One electron on the bare nuclei of CH₃FS (SMILES FCS)

The 6 nuclei of CH₃FS are fixed by this idealized Z-matrix, in bohr and degrees:
F1
C2 F1 2.55
S3 C2 3.4 F1 109
H4 C2 2.05 F1 108 S3 120
H5 C2 2.05 F1 109 S3 −120
H6 S3 2.55 C2 95 F1 50
One nonrelativistic electron in ℝ³ has H = −½Δ − Σ Zᵢ/rᵢ in atomic units. We enclose the deepest levels of this ion, CH₃FS³³⁺.

Bounds are rounded outwards (lower ones down, upper ones up). Percentages come from the printed numbers.

Near a nucleus Z, the other 5 attract by Φ + U₁ + U₂ + …, where the multipole Uₗ has the angular mean square (Mₗrˡ)²/(2l+1), so M₁ is the field. Its 1s level should be near e = −Z²/2 − Φ. Distances are shown rounded, but all sums use them unrounded.
F1: Φ = 6/2.55 + 16/4.87 + 1/3.73 + 1/3.76 + 1/4.92 ≈ 6.376, so e ≈ −46.876. The fields, 0.92 from C2, 0.67 from S3, 0.072 from H4, 0.071 from H5 and 1 more, combine to M₁ = 1.63; M₂ = 0.448 and M₃ = 0.144.
S3: Φ = 9/4.87 + 6/3.4 + 1/4.54 + 1/4.53 + 1/2.55 ≈ 4.446, so e ≈ −132.446. The fields, 0.52 from C2, 0.38 from F1, 0.15 from H6, 0.049 from H5 and 1 more, combine to M₁ = 0.968; M₂ = 0.200 and M₃ = 0.060.

Cutting space into disjoint balls and their exterior, with Neumann conditions, lowers every level. For a nucleus alone in a ball of radius d, the slopes of hydrogen's regular s and p solutions at Zd give floors, in units of Z²: S (d = 1) has its first two levels above −0.501×256 and −0.126×256; F (d = 1.2) has its first two levels above −0.501×81 and −0.136×81; C (d = 0.7) has no level under −0.522×36; H (d = 0.6) has no level under −2.557. In S3's ball the others attract by at most Σ Z/(distance − 1) ≈ 9/3.87 + 6/2.4 + 1/3.54 + 1/3.53 + 1/1.55, which rounds up to 6.1. The exterior's potential is harmonic, so it is lowest on some ball's surface. For each ball, here are that attraction, the floors under its first two levels, and the floor under the potential on its surface.
ball | others | first | second | surface
F1 | 9.9 | −50.5 | −21.0 | −17.4
C2 | 12.6 | −31.4 | – | −21.2
S3 | 6.1 | −134.4 | −38.4 | −22.1
H6 (the worst H) | 12.3 | −14.9 | – | −14.0
So at most 2 levels lie under ρ = −38.4, set by S3's second level, and the ground energy is at least −134.4, against −578 for the united atom. The balls tried give no ρ a full hartree above the 1s levels of C, so those aren't enclosed.

With that count, Temple's lower bound lies about σ²/(−38.4 − e) under the energy of a trial function with variance σ². A plain 1s has σ² ≈ M₁²/Z² + 9M₂²/2Z⁴ + 45M₃²/Z⁶. The factor 1 + Σ Uₗ(1/(lZ²) + r/((l+1)Z)), over l ≤ L, cancels those multipoles and gains about 9M₁²/4Z⁴ + 15M₂²/2Z⁶ + 525M₃²/8Z⁸.
F1: σ² ≈ 1.63²/81 + 0.448²/1458 + 0.144²/11810 ≈ 0.033, and with every remainder bounded it is at most 0.033, costing 0.033/8.48 = 0.0039. Polarizing gains 0.00091 + 2.8×10⁻⁶ + 3.2×10⁻⁸, and leaves σ² ≤ 0.00019, 8.9×10⁻⁶, 6.4×10⁻⁶ for L = 1, 2, 3.
S3: σ² ≈ 0.968²/256 + 0.200²/14564 + 0.060²/372827 ≈ 0.0037, and with every remainder bounded it is at most 0.0037, costing 0.0037/94.0 = 3.9×10⁻⁵. Polarizing gains 3.2×10⁻⁵ + 1.8×10⁻⁸ + 5.5×10⁻¹¹, and leaves σ² ≤ 3.0×10⁻⁶, 1.8×10⁻⁸, 7.6×10⁻⁹ for L = 1, 2, 3.

Lehmann's method treats the 2 functions together: if (H−λ)(H−ρ) is negative on the span of m of them, m levels lie between λ and ρ. Terms between sites are bounded by Cauchy–Schwarz. This and Ritz's upper bounds take 0.2 s of interval arithmetic. The table has each level's enclosure without polarization, its widths before rounding as L grows, and the best enclosure.
level | near | L=0 | widths at L=1, 2, 3 | best | width/Φ
1 | S3 | [−132.446258, −132.446218] | 3×10⁻⁸, 2×10⁻¹⁰, 8×10⁻¹¹ | [−132.446250948, −132.446250947] | 2×10⁻⁸%
2 | F1 | [−46.8803, −46.8763] | 2×10⁻⁵, 9×10⁻⁷, 7×10⁻⁷ | [−46.8772199, −46.8772192] | 1×10⁻⁵%

To more digits F1's e is in [−46.8763028, −46.8763027], so level 2 lies between 0.000916 and 0.000918 below it. The balls' −134.4 was 1.5% too low.